Ground-state bootstrap of a pair of double wells

On the whole of ℝ², with ħ = 1, H = ½(p_x² + p_y²) + V and
  V = −0.5(x² + y²) + 0.1(x⁴ + y⁴) + (x − y)⁴.
Bound the ground energy E₀ on both sides.

Bounds, including derived ones, are rounded outwards (lower ones down, upper ones up). Widths and growth factors come from the printed numbers, and keep two significant digits.

Expanded, V = 1.1x⁴ − 4x³y + 6x²y² − 4xy³ + 1.1y⁴ − 0.5x² − 0.5y². The ground state is invariant under (x, y) → (−x, −y) and (x, y) → (y, x). The partial derivatives of V are
  V_x = 4.4x³ − 12x²y + 12xy² − 4y³ − x
  V_y = −4x³ + 12x²y − 12xy² + 4.4y³ − y
Stationarity, ⟨[H, O]⟩ = 0, gives
  O = xp_x: ⟨p_x²⟩ = 4.4⟨x⁴⟩ − 12⟨x³y⟩ + 12⟨x²y²⟩ − 4⟨xy³⟩ − ⟨x²⟩
So E₀ = ⟨ε⟩, with ε = 3.3x⁴ − 12x³y + 18x²y² − 12xy³ + 3.3y⁴ − x² − y².

Every state has ⟨O†O⟩ ≥ 0, and the ground state also has ⟨O†[H, O]⟩ ≥ 0, as O cannot lower its energy. For O = ∂_x + W, with a polynomial W, these are ⟨P⟩ ≥ 0 and ⟨N⟩ ≥ 0, where
  P = xV_x + W² − W_x, N = ½V_xx − 2WV_x + 0.5|∇W|², and likewise in the other variables.

From below:
  O = ∂_x + 1.2x − 1.1y: P₁ = 4.4x⁴ − 12x³y + 12x²y² − 4xy³ + 0.44x² − 2.64xy + 1.21y² − 1.2
  O = ∂_y − 1.1x + 1.2y: P₂ = −4x³y + 12x²y² − 12xy³ + 4.4y⁴ + 1.21x² − 2.64xy + 0.44y² − 1.2
  ε − 0.5P₁ − 0.5P₂ = 1.1x⁴ − 4x³y + 6x²y² − 4xy³ + 1.1y⁴ − 1.825x² + 2.64xy − 1.825y² + 1.2
This equals −0.3 + vᵀGv, where the positive pivots of G's Gaussian elimination show that it is a sum of squares:
  v = (y², xy, x², 1), G = [1.1, −2, 1.098, −0.9125; −2, 3.804, −2, 1.32; 1.098, −2, 1.1, −0.9125; −0.9125, 1.32, −0.9125, 1.5], pivots ≈ 1.1, 0.17, 0.0039, 0.036
Hence E₀ ≥ −0.3.

From above:
  O = ∂_x + 2.7x − 0.6y: N₃ = −23.76x⁴ + 70.08x³y − 79.2x²y² + 36xy³ − 4.8y⁴ + 12x² − 13.2xy + 6y² + 3.325
  O = ∂_y − 0.6x + 2.7y: N₄ = −4.8x⁴ + 36x³y − 79.2x²y² + 70.08xy³ − 23.76y⁴ + 6x² − 13.2xy + 12y² + 3.325
  −ε − 0.2N₃ − 0.2N₄ = 2.412x⁴ − 9.216x³y + 13.68x²y² − 9.216xy³ + 2.412y⁴ − 2.6x² + 5.28xy − 2.6y² − 1.33
This equals −2.1 + vᵀGv:
  v = (y², xy, x², 1), G = [2.412, −4.608, 2.1, −1.3; −4.608, 9.48, −4.608, 2.64; 2.1, −4.608, 2.412, −1.3; −1.3, 2.64, −1.3, 0.77], pivots ≈ 2.4, 0.68, 0.059, 0.017
Hence E₀ ≤ 2.1.

Give weight 1 to x and y and weight 2 to each momentum. Both conditions, for all O up to a total weight, and stationarity, for products of two such O, form a semidefinite program in the moments. Its least and greatest ⟨H⟩ bound E₀, and its duals are checked exactly. The width between the bounds is relative to the zero-point energy, E₀ − min V ≈ 1.78.

constraints | free moments | lower | upper | width | seconds
⟨V⟩ with position moments only | 5 | −1.2501 | none | — | 0.03
weight 2, without ⟨O†[H, O]⟩ ≥ 0 | 5 | −0.26 | none | — | 0.03
weight 2 (8 operators) | 5 | −0.26 | 1.25 | 0.85 | 0.06
weight 3 (16 operators) | 10 | 0.462 | 0.78 | 0.18 | 0.05
weight 4 (30 operators) | 16 | 0.5235 | 0.608 | 0.047 | 0.1
weight 5 (50 operators) | 25 | 0.526296 | 0.559 | 0.018 | 0.2
weight 6 (80 operators) | 35 | 0.5263883 | 0.5289 | 0.0014 | 1
weight 7 (120 operators) | 49 | 0.52639192 | 0.526424 | 1.8×10⁻⁵ | 3
weight 8 (175 operators) | 64 | 0.52639202 | 0.52639205 | 1.7×10⁻⁸ | 12

Trial states give E₀ ≤ 0.83 (Hartree product) and E₀ ≤ 0.52639204 (44 oscillator states a variable). The bootstrap's upper bound passes the first at weight 3.

With constraints left out at weight 6, each bound's distance from the opposite end of the best interval, [0.52639202, 0.52639204], grows by the factor in brackets:

restriction | lower | upper
momenta appear in no product | 0.41 (×31000) | 0.92 (×160)
no product of two momenta | 0.52623 (×43) | 0.571 (×18)
no O above weight 2 mixes variables | 0.432 (×25000) | 0.84 (×130)
⟨O†O⟩ only without momenta | 0.526320 (×19) | 0.547 (×8.2)
⟨O†O⟩ only to weight 5 | 0.526378 (×3.8) | 0.546 (×7.8)

The same constraints bound other means. The further columns are uncertified.

mean of | certified at weight 6 | a loose optimum at weight 2, without ⟨O†[H, O]⟩ ≥ 0 | Hartree product state
x² | [1.6853, 1.6950] | 2.313 | 2.10
xy | [1.5118, 1.5215] | 2.09 | 1.90
x⁴ | [4.855, 4.893] | 6.316 | 5.99
p_x² | [0.9127, 0.9176] | 0.60 | 1.25

The loose optimum has ⟨x⁴⟩/⟨x²⟩² = 1.18, while the true ratio is in [1.689, 1.723]. The covariance of x and y is in [1.5118, 1.5215], so they are correlated. The variance of x is at least 1.685, so the dipole sum rule makes its polarizability at least 4 × 1.685² ≥ 11.356.